Two-electron density-matrix bounds for CNCHO, (10e, 8o)

The model geometry is planar Cs, with these bond lengths in Å: C1–O 1.18; C1–N 1.40; C2–N 1.18; C1–H 1.11. Angles: C1–N–C2 180°, O–C1–N 125°, H–C1–N 111°. H is the Coulomb Hamiltonian of 10 electrons in the 8 natural orbitals of a ¹A′ CASSCF/def2-SVP solution, with 9 inner orbitals (9 a′) kept full. This finite model is defined by its integrals in double precision, and its lower bounds say nothing about the continuum.

Orbitals (Cs labels; main atomic weights):
1 (a′): on O; O 2s 42%, O 2p 39%
2 (a′): on C2; C2 2s 66%, C2 2p 30%
3 (a″): π(C–N); N 2p 62%, C2 2p 23%
4 (a′): in-plane π(C2–N); N 2p 67%, C2 2p 32%
5 (a″): π(C1–O); O 2p 59%, C1 2p 28%
6 (a″): π*(C1–O); C1 2p 46%, O 2p 33%
7 (a′): in-plane π*(C2–N); C2 2p 67%, N 2p 31%
8 (a″): π*(C–N); C2 2p 51%, N 2p 30%

The determinant Φ with occupations |22222000⟩ lies at −205.4136 hartree. E is H's lowest singlet eigenvalue, in millihartree (mEh) from there, and −E will be called the correlation energy. How closely does each positivity condition bound E, and what does it forbid?

Energy bounds are rounded outwards (lower ones down, upper ones up). The gaps and percentages that follow come from the printed numbers, and are rounded down where marked ≥.

⟨H⟩ is linear in the one- and two-electron density matrices (the moments), so its minimum under conditions that every state obeys is a lower bound, here certified in interval arithmetic. The minimizing moments are called the optimum. With annihilators a, occupations n = a†a and their total N, ⟨B†B⟩ ≥ 0 for any linear combination B of monomials aa (D), a†a† (Q) or a†a (G). For aaa (T1) or a†aa (T2), the three-electron terms cancel in ⟨B†B + BB†⟩ ≥ 0. The moments are spin-invariant, and obey the sum rules ⟨X(N − 10)⟩ = ⟨XS_z⟩ = 0 for X = 1 or a†a. So the 10 electrons form 15 singlet and 30 triplet pairs, and the 6 holes 6 and 9. The 580 distinct moments fill blocks of these sizes.
operators | A′ | A″
D, Q, spin 0 | 20 | 16
D, Q, spin 1 | 12 | 16
G, spin 0 | 32 | 32
G, spin 1 | 32 | 32
T1, spin 1/2 | 84 | 84
T1, spin 3/2 | 28 | 28
T2, spin 1/2 | 256 | 256
T2, spin 3/2 | 112 | 112

H couples Φ by V = 146 mEh to a function with occupations |22220200⟩ that lies Δ = 828 above it, so those two alone reach about Δ/2 − √(V² + Δ²/4) = −25. Full CI (600 ¹A′ functions) gives a state Ψ with the leading weights |22222000⟩ 0.908, |22220200⟩ 0.027, |22202020⟩ 0.013, |22112011⟩ 0.013, |22022002⟩ 0.0059, |22121101⟩ 0.0041 and occupations 1.997, 1.984, 1.956, 1.949, 1.923, 0.080, 0.058, 0.052. Ψ proves E ≤ −112.749 and is numerically exact, so a lower bound's gap to that is its own slack. Among cheaper upper bounds, CISD (72 functions) gives −104.3, CISDT (236 functions) gives −107.0 and CISDTQ (461 functions) gives −112.54.

In the ladder, Pauli caps each spin orbital at one electron. An eigenvalue is the least value of a condition's mean square over B with coefficients of norm 1, and the last column has those below −10⁻⁵ of the next two conditions, at each optimum.
conditions | E ≥ | gap | gap over −E | seconds | eigenvalues
D | −7218 | 7105.251 | 6302% | 0.2 | Q −4.0, G −20
D+Pauli | −5901 | 5788.251 | 5134% | 0.2 | Q −1.0, G −7.1
DQ | −463 | 350.251 | 311% | 0.2 | G −1.2, T1 −0.35
DG | −140.0 | 27.251 | 24% | 0.3 | Q −0.052, T1 −0.035
DQG | −120.64 | 7.891 | 7.0% | 0.3 | T1 −0.011, T2 −0.018
DQG+T1 | −116.04 | 3.291 | 2.9% | 0.8 | T2 −0.0034
DQG+T2 | −113.337 | 0.588 | 0.52% | 5.5 | T1 −0.00002
DQG+T1+T2 | −113.336 | 0.587 | 0.52% | 5.8 | –

D alone lets orbital 1 [on O] hold 5.00 electrons, and Pauli closes 19% of the D gap.

The D+Pauli optimum violates Q, for example on orbital 1 [on O]. For B = a†₁↑a†₁↓, B†B = (1−n₁↑)(1−n₁↓) = 1 − n₁↑ − n₁↓ + n₁↑n₁↓ has the mean 0.001 in Ψ, but −0.998 in that optimum. In all, Q closes 94% of the D+Pauli gap. Imposing this inequality alone gives E ≥ −5284, or 11% of the gain from Q.

The DQ optimum violates G, for example on orbitals 5 [π(C1–O)], 6 [π*(C1–O)] and 8 [π*(C–N)]. Take B₁ = a†₆↑a₈↓ and B₂ = a†₅↑a₈↓.
rounded mean of | Ψ | DQ
B₁†B₁ = (1−n₆↑)n₈↓ = n₈↓ − n₆↑n₈↓ | 0.019 | 0.045
B₂†B₂ = (1−n₅↑)n₈↓ = n₈↓ − n₅↑n₈↓ | 0.005 | −0.001
B₁†B₂ = −n₈↓a†₅↑a₆↑ | −0.001 | −0.118
The last column's −0.001 for B₂ is already impossible, and the cross term makes it worse. For B = B₁ + B₂, ⟨B†B⟩ = 0.045 − 0.001 − 2×0.118 = −0.192, against 0.022 in Ψ. In all, G closes 98% of the DQ gap. Imposing this 2×2 block alone gives E ≥ −461, or 0.6% of the gain from G. All of G on these 3 orbitals gives E ≥ −448, or 4.4% of that gain.

The DG optimum violates Q, for example on orbitals 2 [on C2], 4 [in-plane π(C2–N)] and 7 [in-plane π*(C2–N)]. Take B₁ = a†₇↑a†₇↓, B₂ = a†₄↑a†₄↓ and B₃ = a†₂↑a†₂↓.
rounded mean of | Ψ | DG
B₁†B₁ = (1−n₇↑)(1−n₇↓) = 1 − n₇↑ − n₇↓ + n₇↑n₇↓ | 0.960 | 0.956
B₂†B₂ = (1−n₄↑)(1−n₄↓) = 1 − n₄↑ − n₄↓ + n₄↑n₄↓ | 0.015 | 0.017
B₃†B₃ = (1−n₂↑)(1−n₂↓) = 1 − n₂↑ − n₂↓ + n₂↑n₂↓ | 0.008 | 0.010
B₁†B₂ = a₇↓a₇↑a†₄↑a†₄↓ = a†₄↑a†₄↓a₇↓a₇↑ | −0.116 | −0.146
B₁†B₃ = a₇↓a₇↑a†₂↑a†₂↓ = a†₂↑a†₂↓a₇↓a₇↑ | −0.058 | −0.116
B₂†B₃ = a₄↓a₄↑a†₂↑a†₂↓ = a†₂↑a†₂↓a₄↓a₄↑ | 0.008 | 0.003
For B = B₁ + 3B₂ + 3B₃, the last column gives ⟨B†B⟩ = 0.956 + 9×0.017 + 9×0.010 − 6×0.146 − 6×0.116 + 18×0.003 = −0.319, against 0.267 in Ψ. In all, Q closes 71% of the DG gap. Imposing this 3×3 block alone gives E ≥ −138.2, or 9.3% of the gain from Q. All of Q on these 3 orbitals gives E ≥ −137.9, or 11% of that gain.

The DQG optimum violates T1, for example on orbitals 2 [on C2], 6 [π*(C1–O)], 7 [in-plane π*(C2–N)] and 8 [π*(C–N)]. Take B₁ = a₈↑a₇↑a₂↓ and B₂ = a₇↑a₆↑a₂↓ (braces are anticommutators).
rounded mean of | Ψ | DQG
{B₁†, B₁} = n₂↓n₇↑n₈↑ + (1−n₂↓)(1−n₇↑)(1−n₈↑) = 1 − n₂↓ − n₇↑ − n₈↑ + n₂↓n₇↑ + n₂↓n₈↑ + n₇↑n₈↑ | 0.005 | 0.003
{B₂†, B₂} = n₂↓n₆↑n₇↑ + (1−n₂↓)(1−n₆↑)(1−n₇↑) | 0.005 | 0.000
{B₁†, B₂} = −[n₂↓n₇↑ − (1−n₂↓)(1−n₇↑)]a†₈↑a₆↑ = (1 − n₂↓ − n₇↑)a†₈↑a₆↑ | 0.000 | −0.006
In the last column B₂ has a mean square of about zero, which by Cauchy–Schwarz leaves no room for such a cross term. For B = B₁ + B₂, ⟨B†B + BB†⟩ = 0.003 + 0.000 − 2×0.006 = −0.009, against 0.010 in Ψ. In all, T1 closes 58% of the DQG gap. Imposing this 2×2 block alone gives E ≥ −120.47, or 3.7% of the gain from T1. All of T1 on these 4 orbitals gives E ≥ −120.42, or 4.8% of that gain.

The DQG optimum violates T2, for example on orbitals 2 [on C2], 4 [in-plane π(C2–N)] and 7 [in-plane π*(C2–N)]. Take B₁ = a†₇↓a₄↑a₂↓ and B₂ = a†₄↓a₇↑a₂↓.
rounded mean of | Ψ | DQG
{B₁†, B₁} = n₂↓n₄↑(1−n₇↓) + (1−n₂↓)(1−n₄↑)n₇↓ = n₇↓ + n₂↓n₄↑ − n₂↓n₇↓ − n₄↑n₇↓ | 0.957 | 0.965
{B₂†, B₂} = n₂↓(1−n₄↓)n₇↑ + (1−n₂↓)n₄↓(1−n₇↑) | 0.019 | 0.013
{B₁†, B₂} = −[n₂↓ + (1−n₂↓)]a†₄↑a†₄↓a₇↓a₇↑ = −a†₄↑a†₄↓a₇↓a₇↑ | 0.116 | 0.126
In the last column the cross term's size exceeds the Cauchy–Schwarz limit √(0.965×0.013) = 0.112. For B = B₁ − 7B₂, ⟨B†B + BB†⟩ = 0.965 + 49×0.013 − 14×0.126 = −0.162, against 0.264 in Ψ. In all, T2 closes 93% of the DQG gap. Imposing this 2×2 block alone gives E ≥ −120.57, or 1.0% of the gain from T2. All of T2 on these 3 orbitals gives E ≥ −120.20, or 6.0% of that gain.

The DQG+T1 optimum violates T2, for example on orbitals 3 [π(C–N)], 4 [in-plane π(C2–N)], 5 [π(C1–O)] and 7 [in-plane π*(C2–N)]. Take B₁ = a†₃↓a₄↑a₃↑, B₂ = a†₅↓a₅↑a₄↑ and B₃ = a†₇↓a₇↑a₄↑.
rounded mean of | Ψ | DQG+T1
{B₁†, B₁} = n₃↑(1−n₃↓)n₄↑ + (1−n₃↑)n₃↓(1−n₄↑) = n₃↓ − n₃↑n₃↓ + n₃↑n₄↑ − n₃↓n₄↑ | 0.00976 | 0.01021
{B₂†, B₂} = n₄↑n₅↑(1−n₅↓) + (1−n₄↑)(1−n₅↑)n₅↓ | 0.00481 | 0.00461
{B₃†, B₃} = n₄↑n₇↑(1−n₇↓) + (1−n₄↑)(1−n₇↑)n₇↓ | 0.00087 | 0.00042
{B₁†, B₂} = −[n₄↑ + (1−n₄↑)]a†₃↑a†₅↓a₅↑a₃↓ = −a†₃↑a†₅↓a₅↑a₃↓ | 0.00335 | 0.00310
{B₁†, B₃} = −[n₄↑ + (1−n₄↑)]a†₃↑a†₇↓a₇↑a₃↓ = −a†₃↑a†₇↓a₇↑a₃↓ | −0.00201 | −0.00249
{B₂†, B₃} = [n₄↑ + (1−n₄↑)]a†₅↑a†₇↓a₇↑a₅↓ = a†₅↑a†₇↓a₇↑a₅↓ | 0.00038 | 0.00076
For B = B₁ − B₂ + 2B₃, the last column gives ⟨B†B + BB†⟩ = 0.01021 + 0.00461 + 4×0.00042 − 2×0.00310 − 4×0.00249 − 4×0.00076 = −0.00270, against 0.00179 in Ψ. In all, T2 closes 82% of the DQG+T1 gap. Imposing this 3×3 block alone gives E ≥ −116.02, or 0.7% of the gain from T2. All of T2 on these 4 orbitals gives E ≥ −116.00, or 1.5% of that gain.

The optima's moments, here and above, are uncertified. In this selection, n with no arrow counts both spins, and S is an orbital's spin.
rounded mean of | Ψ | DQG+T1+T2 | DQG+T1 | DQG | DQ
n₁ | 1.997 | 1.997 | 1.997 | 1.997 | 1.982
n₂ | 1.984 | 1.984 | 1.981 | 1.974 | 1.311
n₃ | 1.956 | 1.955 | 1.952 | 1.950 | 1.748
n₄ | 1.949 | 1.948 | 1.945 | 1.943 | 1.637
n₅ | 1.923 | 1.923 | 1.921 | 1.919 | 1.342
n₆ | 0.080 | 0.081 | 0.086 | 0.095 | 1.037
n₇ | 0.058 | 0.059 | 0.063 | 0.065 | 0.485
n₈ | 0.052 | 0.053 | 0.055 | 0.057 | 0.457
a†₆↑a†₆↓a₅↓a₅↑ | −0.163 | −0.163 | −0.166 | −0.172 | −0.045
a†₇↑a†₇↓a₄↓a₄↑ | −0.116 | −0.118 | −0.122 | −0.126 | −0.251
a†₈↑a†₈↓a₃↓a₃↑ | −0.079 | −0.080 | −0.087 | −0.100 | −0.165
S₄·S₇ | −0.014 | −0.014 | −0.015 | −0.013 | −0.005
S₃·S₈ | −0.009 | −0.008 | −0.009 | −0.006 | −0.015

So −113.336 ≤ E ≤ −112.749. CISD provably holds at least 104.3/120.64 ≥ 86.4% of the correlation energy by DQG, and 104.3/113.336 ≥ 92.0% by DQG+T1+T2.